Heat-bath dynamics of proper 4-colourings of a path

Each site of an infinite chain has one of the colours a, b, c, d. There may be no pair of equal neighbours. A configuration's weight has a factor 4 for each a. At rate 1 each site is redrawn given all the others. Bound the generator's gap Δ in equilibrium.

All bounds are rounded outwards (lower ones down, upper ones up). The percentage width comes from the printed bounds, as does the percentage after “at least”, which is rounded down.

Minus the generator is H = Σhᵢ, with projectors hᵢ = 1 − (conditional average over site i). In each context, with a dot for that site, the odds of a:b:c:d are
0:1:1:1 in a·a
0:0:1:1 in a·b b·a
0:1:0:1 in a·c c·a
0:1:1:0 in a·d d·a
4:0:1:1 in b·b
4:0:0:1 in b·c c·b
4:0:1:0 in b·d d·b
4:1:0:1 in c·c
4:1:0:0 in c·d d·c
4:1:1:0 in d·d
The moves connect all fillings of 2 or more sites, so only constants are invariant.

Path coupling gives Δ ≥ κ if a one-site difference between two copies always heals faster, by κ, than it spreads. The same update rule extends to forbidden configurations, so the copies may pass through those. The difference heals at rate 1, and spreads at the total variation by which it shifts a neighbour's law. When the site beyond is a, b, c, d, that is:
difference | either side | worst total
a/b | 1/3, 2/3, 4/5, 4/5 | 8/5
a/c | 1/3, 4/5, 2/3, 4/5 | 8/5
a/d | 1/3, 4/5, 4/5, 2/3 | 8/5
b/c | 1/2, 1/6, 1/6, 1/5 | 1
b/d | 1/2, 1/6, 1/5, 1/6 | 1
c/d | 1/2, 1/5, 1/6, 1/6 | 1
So κ = 1 − 8/5 = −3/5, which fails.

On 2 free sites (in parentheses) between fixed ones, the slowest blocks of H are
a(bc,bd,cb,cd,db,dc)a: [[2,−1,0,0,0,−1], [−1,2,0,−1,0,0], [0,0,2,−1,−1,0], [0,−1,−1,2,0,0], [0,0,−1,0,2,−1], [−1,0,0,0,−1,2]]/2, eigenvalues 0, 1/2 (×2), 3/2 (×2), 2
b(ab,ad,ca,cb,cd,da,db)c (and 5 more with this spectrum): [[25,−15,0,−5,0,0,−5], [−15,21,0,0,−6,0,0], [0,0,25,−5,−5,−15,0], [−20,0,−20,50,−5,0,−5], [0,−24,−20,−5,49,0,0], [0,0,−15,0,0,21,−6], [−20,0,0,−5,0,−24,49]]/30, characteristic polynomial x(x − 2)²(30x² − 35x + 7)(30x² − 85x + 57), eigenvalues 0, (35 − √385)/60, (35 + √385)/60, (85 − √385)/60, (85 + √385)/60, …
b(ac,ad,ca,cd,da,dc)b (and 2 more with this spectrum): [[7,−5,0,0,0,−2], [−5,7,0,−2,0,0], [0,0,7,−2,−5,0], [0,−8,−8,16,0,0], [0,0,−5,0,7,−2], [−8,0,0,0,−8,16]]/10, eigenvalues 0, 1/5, 4/5, 6/5, 9/5, …

The transfer matrix on a, b, c, d is [[0,1,1,1], [4,0,1,1], [4,1,0,1], [4,1,1,0]]. From (x + 1)²(x² − 2x − 12) = 0 its top eigenvalue is 1 + √13, with left vector (1, 0.3838, 0.3838, 0.3838) and right (1, 1.535, 1.535, 1.535). Unrounded, these give P(ab) = 0.120, P(ac) = 0.120, P(ad) = 0.120, P(ba) = 0.120, P(bc) = 0.0462, P(bd) = 0.0462, P(ca) = 0.120, P(cb) = 0.0462, P(cd) = 0.0462, P(da) = 0.120, P(db) = 0.0462, P(dc) = 0.0462, which add up to 1 before rounding.

Upper bounds. A test function Σₓe^(ikx)uₓ gives Δ ≤ f/S, its Dirichlet form over its variance, per site. Below, [w] is 1 where the string w occurs and 0 elsewhere. For u = [a] at k = π, f sums probability × rate × |change|² over one direction of each move that contributes: b(c→a)b 0.010037 × 2/3 × 1; b(c→a)d 0.010037 × 4/5 × 1; b(d→a)b 0.010037 × 2/3 × 1; b(d→a)c 0.010037 × 4/5 × 1; c(b→a)c 0.010037 × 2/3 × 1; c(b→a)d 0.010037 × 4/5 × 1; c(d→a)b 0.010037 × 4/5 × 1; c(d→a)c 0.010037 × 2/3 × 1; d(b→a)c 0.010037 × 4/5 × 1; d(b→a)d 0.010037 × 2/3 × 1; d(c→a)b 0.010037 × 4/5 × 1; d(c→a)d 0.010037 × 2/3 × 1. S is the Fourier sum of the covariances at all distances, and both come from unrounded values. The best few distinct bounds from each length of string, with k the best multiple of π/2 or π/3 for each u:
u | mean | covariance at distance 0, 1, … | k | S | f | Δ ≤
[a] | 0.361 | 0.231, −0.131, 0.0739 | π | 0.832 | 0.0883 | 0.107
[b] | 0.213 | 0.168, −0.0453, 0.0149 | π | 0.3131 | 0.1305 | 0.417
[a] − [b] | 0.148 | 0.552, −0.263, 0.138 | π | 1.70 | 0.278 | 0.164
[b] − [c] | 0 | 0.426, −0.0925, 0.0201 | π | 0.66197 | 0.36211 | 0.548
[ab] | 0.120 | 0.106, −0.0145, 0.00821 | π | 0.1727 | 0.1010 | 0.585
[bc] | 0.0462 | 0.0441, −0.00214, 0.0000425 | π | 0.0471 | 0.0589 | 1.26
Optimizing u on 2, 3, 4, 5 sites (8, 24, 72, 216 parameters, 0.3 s) gives Δ ≤ 0.107, 0.08572, 0.08547, 0.08544 at k = π.

Lower bounds. Let εₘ be the least nonzero level of m consecutive terms with the worst fixed boundary. Terms more than 1 apart commute, so their products are ≥ 0, and ‖h‖ ≤ 1. Squaring the block and adding its translates, as Knabe did, then gives Δ ≥ (mεₘ − 1)/(m − 1), which no length below makes positive. More flexibly, a semidefinite program makes Σᵢⱼhᵢhⱼ/(m − |i − j|) − γΣhᵢ/m + Y⊗1 − 1⊗Y ≥ 0 on the block, where Y acts on the excited states of m − 1 terms, within each class of strings that they connect. Over all translates Y cancels and only distant products are missing, so H² ≥ γH and Δ ≥ γ.
m | largest matrix | εₘ ≥ | that boundary | unknowns in Y | γ | seconds
2 | 7 | 1/5 | b…b | 24 | fails (≈ −0.60) | 0.03
3 | 21 | 0.1737 | b…c | 312 | 0.00198 | 0.2
4 | 61 | 0.1491 | b…b | 3120 | 0.08491 | 8
5 | 183 | 0.1342 | b…c | – | not run | 0.2

What mattered at m = 3. Each version of that inequality is limited by a worst block state (uncertified), whose products at distance 0, 1, … add up to about the best γ, in units of its energy. With Y = 0 it has 25, 50, 25% of its energy on successive terms (averaged over degenerate states), whereas Y forces equal shares.
version | % of its energy in the leading contexts | products by distance | γ
Y = 0 | b·b: 14, c·c: 14, d·d: 14, b·c: 9, the rest: 49 | 1.000, −1.147, 0.012 | none
no products beyond distance 1 | b·b: 11.4, c·c: 11.4, d·d: 11.4, b·c: 10.9, the rest: 54.9 | 1.000, −1.500 | none
full | b·b: 14, c·c: 14, d·d: 14, b·c: 10, the rest: 48 | 1.0000, −1.0698, 0.0718 | 0.00198

So 0.08491 ≤ Δ ≤ 0.08544, a width of 0.62% of the upper bound. The level ε₅ exceeds Δ by at least 57%.